Onsager's bound for 20 fermions with four internal states around a charge 20

In atomic units and in the continuum, 20 fermions of unit mass, each with four internal states, around a fixed charge 20 have H = Σ (pᵢ²/2 − 20/rᵢ) + Σ 1/rᵢⱼ, with 190 pairs. Bound the lowest energy E.

Final and intermediate bounds are rounded outwards (lower ones down, upper ones up), with their coefficients rounded in the safe direction. Gaps and percentages come from the printed numbers.

1. Bare shells. The repulsion is positive and can be dropped. The levels −200/n², with 4n² places each, fill as 4, 16, so E ≥ −200·(4 + 16/4) = −1600.

2. Screened shells. Let v = δ/(e^(δr) − 1). Lowering the centrifugal 1/r² to v² + δv makes −20v solvable (Eckart), with levels −(20/n − nδ/2)²/2 for all ℓ < n. Once n²δ ≥ 40 a level counts as 0, which is higher. Their filled sum is at least
S = −2(20 − δ/2)² − 8(10 − δ)² = −1600 + 200δ − 17δ²/2.
A cloud with potential Q(1/r − v) turns p²/2 − 20/r into Q/20 of the screened operator plus 1 − Q/20 of the bare one, and each is filled separately.

3. One kernel for everything. The kernel w = 1/r − v has a positive Fourier transform (Mathieu's inequality), and w(0) = δ/2. So the w-energy of 20 unit charges and a central −Q, self-energies included, isn't negative: Σ 1/rᵢⱼ ≥ QΣ w(rᵢ) − (20 + Q²)δ/4. Here and below, the rows show the best Q from a scan of integers, and a few others.
Q = 10: E ≥ (1/2)S − (1/2)·1600 − (20/4 + 100/4)δ ≥ −1600 + 70δ − 4.25δ², at least −1312 for δ = 8.2.
Q = 14: E ≥ (7/10)S − (3/10)·1600 − (20/4 + 196/4)δ ≥ −1600 + 86δ − 5.95δ², at least −1290 for δ = 7.2.
Q = 20: E ≥ S − (20/4 + 400/4)δ ≥ −1600 + 95δ − 8.5δ², at least −1335 for δ = 5.6.

4. Onsager's inequality. The kernel (1 − e^(−μr))/r < 1/r is positive definite, and completing its square about a potential u(r)/r with u(0) = 0 gives Σ 1/rᵢⱼ ≥ Σ u(rᵢ)/rᵢ − ½∫(u′² + u″²/μ²)dr − 10μ. For u = Q(1 − rv) the integral term is Q²(δ + δ³/(5μ²))(15 − π²)/36, and (15 − π²)/36 < 1/7. The best μ/δ is near (Q²/175)^(1/3).
Q = 10, μ = 0.83δ: E ≥ (1/2)S − (1/2)·1600 − (100/7 + 100/(35·0.83²) + 20·0.83/2)δ ≥ −1600 + 73.26δ − 4.25δ², at least −1285 for δ = 8.6.
Q = 15, μ = 1.1δ: E ≥ (3/4)S − (1/4)·1600 − (225/7 + 225/(35·1.1²) + 20·1.1/2)δ ≥ −1600 + 101.5δ − 6.375δ², at least −1196 for δ = 8.
Q = 20, μ = 1.3δ: E ≥ S − (400/7 + 400/(35·1.3²) + 20·1.3/2)δ ≥ −1600 + 123.0δ − 8.5δ², at least −1156 for δ = 7.2.

5. A trial state. For this bound, take the filling 1s⁴ 2p¹² 2s⁴, which needn't be the atom's own. Average over determinants and drop exchange. By Newton's theorem each pair repels by at most ⟨1/r⟩ of its later member, so each subshell sees a point charge Z* and can be hydrogenic. Within a nodeless one there is a further factor 1 − C(4n, 2n)/16ⁿ, at most 5/8 for 1s and 0.73 for 2p. Some combination of hydrogenic 1s and 2s is orthogonal to the 1s already chosen, and serves as 2s with energy at most −Z*²/8.
1s⁴: Z* = 20 − 1.5·5/8 = 19.0625, energy −4·19.0625²/2 ≤ −726
2p¹²: Z* = 20 − 4 − 5.5·0.73 = 11.985, energy −12·11.985²/8 ≤ −215
2s⁴: Z* = 20 − 16 − 1.5 = 2.5, energy −4·2.5²/8 ≤ −3.1
The sum is −944.1, and rounding up, E ≤ −944.

Result: −1156 ≤ E ≤ −944. Relative to the trial state's total binding, 944, the gaps are 69.5% (no repulsion), 36.7% (Onsager, one kernel) and 22.5% (Onsager). Screening with Q = 20 closes 67.7% of the first gap.

Uncertified slack: at Q = 20 and δ = 7.2 the true one-particle levels are 1s⁴ −134.5, 2s⁴ −3.9, 2p¹² −0.88. They sum to about −564, against S ≈ −601, so step 2 loses 37. A numerical mean field with exchange gives −981, which is 37 below the trial bound. That leaves 138 of the gap 212 to Onsager's step and that estimate's own error.

Second case. 20 fermions of unit mass, each with four internal states, around a fixed charge 21 have H = Σ (pᵢ²/2 − 21/rᵢ) + Σ 1/rᵢⱼ, with 190 pairs.

1. Bare shells. The levels −441/(2n²), with 4n² places each, fill as 4, 16, so E ≥ −(441/2)·(4 + 16/4) = −1764.

2. Screened shells. Their filled sum is at least
S = −2(21 − δ/2)² − 8(21/2 − δ)² = −1764 + 210δ − 17δ²/2.

3. Onsager's inequality. The kernel (1 − e^(−μr))/r < 1/r is positive definite, and completing its square about a potential u(r)/r with u(0) = 0 gives Σ 1/rᵢⱼ ≥ Σ u(rᵢ)/rᵢ − ½∫(u′² + u″²/μ²)dr − 10μ. The best μ/δ is near (Q²/175)^(1/3).
Q = 10, μ = 0.83δ: E ≥ (10/21)S − (11/21)·1764 − (100/7 + 100/(35·0.83²) + 20·0.83/2)δ ≥ −1764 + 73.26δ − 4.048δ², at least −1433 for δ = 9.
Q = 15, μ = 1.1δ: E ≥ (5/7)S − (2/7)·1764 − (225/7 + 225/(35·1.1²) + 20·1.1/2)δ ≥ −1764 + 101.5δ − 6.072δ², at least −1340 for δ = 8.4.
Q = 20, μ = 1.3δ: E ≥ (20/21)S − (1/21)·1764 − (400/7 + 400/(35·1.3²) + 20·1.3/2)δ ≥ −1764 + 123.0δ − 8.096δ², at least −1297 for δ = 7.6.
Q = 21, μ = 1.4δ: E ≥ S − (441/7 + 441/(35·1.4²) + 20·1.4/2)δ ≥ −1764 + 126.5δ − 8.5δ², at least −1294 for δ = 7.4.

4. A trial state.
1s⁴: Z* = 21 − 1.5·5/8 = 20.0625, energy −4·20.0625²/2 ≤ −805
2p¹²: Z* = 21 − 4 − 5.5·0.73 = 12.985, energy −12·12.985²/8 ≤ −252
2s⁴: Z* = 21 − 16 − 1.5 = 3.5, energy −4·3.5²/8 ≤ −6.1
The sum is −1063.1, and rounding up, E ≤ −1063.

Result: −1294 ≤ E ≤ −1063. Relative to the trial state's total binding, 1063, the gaps are 65.9% (no repulsion) and 21.7% (Onsager). Screening with Q = 21 closes 67.0% of the first gap.

Uncertified slack: at Q = 21 and δ = 7.4 the true one-particle levels are 1s⁴ −149.6, 2s⁴ −4.8, 2p¹² −1.5. They sum to about −636, against S ≈ −675, so step 2 loses 39. A numerical mean field with exchange gives −1106, which is 43 below the trial bound. That leaves 149 of the gap 231 to Onsager's step and that estimate's own error.